Ground state of a quantum graph with three independent loops and six Dirichlet ends

The wires are AB, AC, AJ, BF, CD, DE, EF, FG, GH, GI, HJ, IJ, BO, CO, DO, EO, HO, IO of length 1. On each, the Hamiltonian is −d²/dx². At an end marked O, ψ = 0. At the vertices A to J, ψ is continuous and its outgoing slopes add up to zero. Bound the lowest level λ₁.

Bounds are rounded outwards (lower ones down, upper ones up), and the tabulated energies are rounded up. Gaps come from the printed bounds.

The total length is 18, and every point has two routes to O that share no wire, so rearrangement onto an interval gives λ₁ ≥ π²/324 ≥ 0.0304.

The torsion function w solves −w″ = 1. Its vertex values, named after the vertices, obey Σ(own − neighbour's)/ℓ = Σℓ/2, summed over a vertex's wires, of lengths ℓ:

6A − 2B − 2C − 2J = 3
−2A + 6B − 2F = 3
−2A + 6C − 2D = 3
−2C + 6D − 2E = 3
−2D + 6E − 2F = 3
−2B − 2E + 6F − 2G = 3
−2F + 6G − 2H − 2I = 3
−2G + 6H − 2J = 3
−2G + 6I − 2J = 3
−2A − 2H − 2I + 6J = 3

So (A, B, C, D, E, F, G, H, I, J) = (915, 747, 627, 555, 627, 915, 960, 777, 777, 960)/274.

wire | ℓ | w, with x from the first end | maximum | ∫w | ∫w²
AB | 1 | 915/274 − 31x/274 − x²/2 | 3.339 at A | 3.1162 | 9.74
AC | 1 | 915/274 − 151x/274 − x²/2 | 3.339 at A | 2.8972 | 8.49
AJ | 1 | 915/274 + 91x/137 − x²/2 | 3.560 at x = 91/137 | 3.5049 | 12.29
BF | 1 | 747/274 + 305x/274 − x²/2 | 3.339 at F | 3.1162 | 9.74
CD | 1 | 627/274 + 65x/274 − x²/2 | 2.316 at x = 65/274 | 2.2403 | 5.03
DE | 1 | 555/274 + 209x/274 − x²/2 | 2.316 at x = 209/274 | 2.2403 | 5.03
EF | 1 | 627/274 + 425x/274 − x²/2 | 3.339 at F | 2.8972 | 8.49
FG | 1 | 915/274 + 91x/137 − x²/2 | 3.560 at x = 91/137 | 3.5049 | 12.29
GH | 1 | 480/137 − 23x/137 − x²/2 | 3.504 at G | 3.2530 | 10.62
GI | 1 | 480/137 − 23x/137 − x²/2 | 3.504 at G | 3.2530 | 10.62
HJ | 1 | 777/274 + 160x/137 − x²/2 | 3.504 at J | 3.2530 | 10.62
IJ | 1 | 777/274 + 160x/137 − x²/2 | 3.504 at J | 3.2530 | 10.62
BO | 1 | 747/274 − 305x/137 − x²/2 | 2.726 at B | 1.4465 | 2.71
CO | 1 | 627/274 − 245x/137 − x²/2 | 2.288 at C | 1.2275 | 1.94
DO | 1 | 555/274 − 209x/137 − x²/2 | 2.026 at D | 1.0961 | 1.54
EO | 1 | 627/274 − 245x/137 − x²/2 | 2.288 at E | 1.2275 | 1.94
HO | 1 | 777/274 − 320x/137 − x²/2 | 2.836 at H | 1.5012 | 2.93
IO | 1 | 777/274 − 320x/137 − x²/2 | 2.836 at I | 1.5012 | 2.93

For a positive function, the least value of −w″/w is a lower bound (Barta), so λ₁ ≥ 1/max w ≥ 0.2808. As a trial state, w gives λ₁ ≤ ∫w/∫w² ≈ 44.529/127.57, at most 0.3491.

Grounding one more vertex (ψ = 0 there) gives a lowest level of at most λ₂. The new torsion function peaks at 2.656 for A, 2.680 for B, 3.175 for C, 158/49 for D, 3.175 for E, 2.656 for F, 2.470 for G, 2.529 for H, 2.529 for I and 2.470 for J. With G grounded it has A = 555/226, B = 423/226, C = 423/226, D = 375/226, E = 363/226, F = 375/226, H = 273/226, I = 273/226, J = 240/113 and peaks on AJ, so Barta gives λ₂ ≥ 0.404.

The energy of w is 44.529/127.57 ≈ 0.34906, and its variance is 18/127.57 − 0.34906² ≈ 0.0193. Temple's bound is 0.34906 − 0.0193/(0.404 − 0.34906), which leaves nothing. Each further step solves −v″ = w and replaces w by v. The table gives its energy and variance, and Temple's bound both with λ₂ ≥ 0.404 and with λ₂ ≥ 0.945, which an exact count of levels proves.

step | upper | variance | lower, with 0.404 | with 0.945 | smaller gap/upper | time so far
1 | 0.3491 | 0.0193 | no bound | 0.3167 | 9.3% | <1 ms
2 | 0.343634 | 0.000352 | 0.33780 | 0.34304 | 0.17% | 2 ms
3 | 0.34320744 | 3.7×10⁻⁵ | 0.342598 | 0.343145 | 0.018% | 4 ms
4 | 0.34315645 | 4.58×10⁻⁶ | 0.3430811 | 0.3431488 | 0.0022% | 7 ms